Weighted clusters for the spin-1 bilinear-biquadratic model on the frustrated bilayer triangular lattice, J = (1, 1, 1), b = 1.5

Spins 1 sit on the infinite frustrated bilayer triangular lattice. Its 2D cell has two sites (A1, A2), and A1(1,0) is A1 shifted by (1,0) cells. Each cell's 13 bonds form three symmetry classes:
class 1, J₁ = 1: A1–A1(1,0), A1–A1(0,1), A1–A1(1,−1), A2–A2(1,0), A2–A2(0,1), A2–A2(1,−1) (in a layer, making separate nets)
class 2, J₂ = 1: A1–A2 (rungs, making dimers)
class 3, J₃ = 1: A1–A2(1,0), A1–A2(−1,0), A1–A2(0,1), A1–A2(0,−1), A1–A2(1,−1), A1–A2(−1,1) (diagonals between the layers, making a connected net)
H = Σ J [Sᵢ·Sⱼ + b (Sᵢ·Sⱼ)²] counts each bond once, with b = 1.5 and ħ = 1. Bound the ground-state energy per site, e.

Bounds are rounded outwards (lower ones down, upper ones up), and a tiny safety margin can shift even round values. Gaps and percentages come from the printed numbers.

Let c₁, c₂, c₃ be the means of ⟨S·S⟩ over each class and q₁, q₂, q₃ those of ⟨(S·S)²⟩ over each class. Then e = 3c₁ + 0.5 c₂ + 3c₃ + 4.5 q₁ + 0.75 q₂ + 4.5 q₃. One bond has S·S = −2, −1, 1 at total spin 0, 1, 2, with levels 4, 0.5, 2.5. Term by term, e ≥ (13/2) × 0.5 = 3.2500.

Any state bounds e from above. These repeat a unit along the given cell vectors, perhaps with commuting or disjoint gates on top, so that interval arithmetic can evaluate them on the infinite lattice.
optimized unit | repeated by | e ≤
six unentangled spins | (1,1) (1,−2) | 10.5 + 10⁻⁶
one 10-site and one 8-site cluster | (4,−5) (1,1) | 10.2983
one 10-site and one 8-site cluster joined by six 3-site gates | (4,−5) (1,1) | 10.2267

For Anderson's cluster bound, spread one cell's total couplings, 6 for c₁, 1 for c₂, 6 for c₃, 9 for q₁, 1.5 for q₂ and 9 for q₃, over the matching terms in a cluster, to make an operator W. Averaged over its symmetry copies, ⟨W⟩ = 2e in the ground state, so e ≥ λ/2 for its lowest eigenvalue λ. The weights can be tuned, and other terms added with weights that cancel over equivalent places, since neither changes that average. These are six of 43 clusters tried with tuned weights, each the best trade-off of bound and simplicity in its size range, except V, picked as a weaker contrast:
I, a tetrahedron: A1, A2, A2(1,0), A2(0,1)
II, a tetrahedron with one of its 20 neighbours: A1, A2, A2(1,0), A2(0,1), A1(1,1)
III, A1 with six of its 13 neighbours: A1, A1(−1,0), A2, A1(0,−1), A1(−1,1), A2(0,−1), A2(−1,1)
IV, a tetrahedron with four of its 16 neighbours: A1, A2, A1(1,0), A2(1,0), A1(0,1), A2(0,1), A1(1,−1), A2(1,−1)
V, A1 with seven of its 13 neighbours: A1, A2, A1(1,0), A1(−1,0), A1(0,1), A1(0,−1), A1(1,−1), A1(−1,1)
VI, a 6-site simplex with four of its 18 neighbours: A1, A2, A1(1,0), A1(0,1), A2(1,0), A2(0,1), A1(1,1), A1(1,−1), A2(1,1), A2(1,−1)

The table has certified lower bounds on e, with the number of free weights in brackets. The gap is from a row's best bound to the best trial state's energy, relative to 2.7733, that state's depth below the infinite-temperature energy 13.
cluster | sites | bonds by class | equal weights | tuned weights | added pair terms | added four-site terms | gap | seconds
I | 4 | 3+1+2 | 6.8573 | 7.4041 (2) | none free | none free | 102% | 0.1
II | 5 | 3+1+4 | 7.8650 | 7.9754 (4) | none free | none free | 81% | 0.2
III | 7 | 7+3+7 | 8.7619 | 9.0483 (14) | 9.0483 (16) | 9.0835 (40) | 41% | 0.8
IV | 8 | 10+4+10 | 8.8378 | 9.1270 (6) | none free | 9.2102 (15) | 37% | 2
V | 8 | 12+1+6 | 8.6150 | 8.7512 (2) | none free | none free | 53% | 0.6
VI | 10 | 14+5+14 | 9.1669 | 9.2848 (16) | none free | not run | 34% | 14
On VI, tuned weights close 11% of the gap from 9.1669 and added pair terms none. The 7 sites of III beat the 8 of V by 0.3323.

Number the sites of IV from 1 to 8. Each row's terms share its weight evenly.
for | terms | equal weight | mean in a ground state of that W | tuned weight
c₁ | 1–3, 2–4 | 1.2 | −0.600 | 0.1
c₁ | 1–5, 1–7, 2–6, 2–8, 3–5, 3–7, 4–6, 4–8 | 4.8 | −0.276 | 5.9
c₂ | 1–2, 3–4 | 0.5 | 0.303 | 0.5
c₂ | 5–6, 7–8 | 0.5 | −0.210 | 0.5
c₃ | 1–4, 2–3 | 1.2 | −0.600 | 0.1
c₃ | 1–6, 1–8, 2–5, 2–7, 3–6, 3–8, 4–5, 4–7 | 4.8 | −0.276 | 5.9
q₁ | 1–3, 2–4 | 1.8 | 1.104 | 1.2
q₁ | 1–5, 1–7, 2–6, 2–8, 3–5, 3–7, 4–6, 4–8 | 7.2 | 1.028 | 7.8
q₂ | 1–2, 3–4 | 0.75 | 1.697 | 0.5
q₂ | 5–6, 7–8 | 0.75 | 2.211 | 1
q₃ | 1–4, 2–3 | 1.8 | 1.104 | 1.2
q₃ | 1–6, 1–8, 2–5, 2–7, 3–6, 3–8, 4–5, 4–7 | 7.2 | 1.028 | 7.8
Equal weights let c₃ be −0.600 on 1–4 but −0.276 on the equivalent 1–6. Tuning gives these two terms the weights 0.050 and 0.74, and both means become −0.305 in a mixture of the tuned W's lowest states. For total Sᶻ = 0, 1, 2, 3, 4, W's lowest levels are 18.2487, 18.2788, 18.2800, 18.4159, 18.7972, and no other sector goes below the least of them. With these rounded weights, interval Cholesky factorization proves W ≥ 18.2486, so e ≥ 9.1243. The table's 9.1270 comes from a separate certificate, with the weights tuned to seven decimals.

The best lower bound is the table's entry for VI with tuned weights, whose certificate isn't printed. So 9.2848 ≤ e ≤ 10.2267, which is 0.2733 to 1.2152 below the unentangled state's 10.5.
uncertified mean | optimum of cluster VI | best trial state | difference × coefficient in e
c₁ | −0.3053 | −0.0847 | 0.6618
c₂ | 0.1714 | 0.1085 | −0.0315
c₃ | −0.3052 | −0.0960 | 0.6276
q₁ | 1.0742 | 1.0352 | −0.1755
q₂ | 1.8171 | 1.8710 | 0.0404
q₃ | 1.0742 | 1.0339 | −0.1814
The last column adds up to 0.9414, which differs from cluster VI's gap of 0.9419 owing to rounding.

Retuning cluster IV, without added terms, at other values of b gives these bounds, beside some of its uncertified means:
b | e ≥ | q₁ | q₂ | q₃
0 | −3.4605 | 1.61 | 1.01 | 1.61
0.5 | 1.2386 | 1.35 | 1.17 | 1.35
1 | 5.3749 | 1.19 | 1.44 | 1.19
2 | 12.7532 | 1.03 | 2.01 | 1.03
2.5 | 16.3226 | 1.02 | 1.99 | 1.02
3.5 | 23.4277 | 1.02 | 1.97 | 1.02
Used as a trial state at another b, the original ground state has energy e + (3q₁ + 0.5 q₂ + 3q₃)(b − 1.5), which can't be below that row's bound. Since e ≤ 10.2267, b = 3.5 gives 3q₁ + 0.5 q₂ + 3q₃ ≥ (23.4277 − 10.2267)/2 ≥ 6.600 and b = 0.5 gives 3q₁ + 0.5 q₂ + 3q₃ ≤ (1.2386 − 10.2267)/(−1) ≤ 8.989.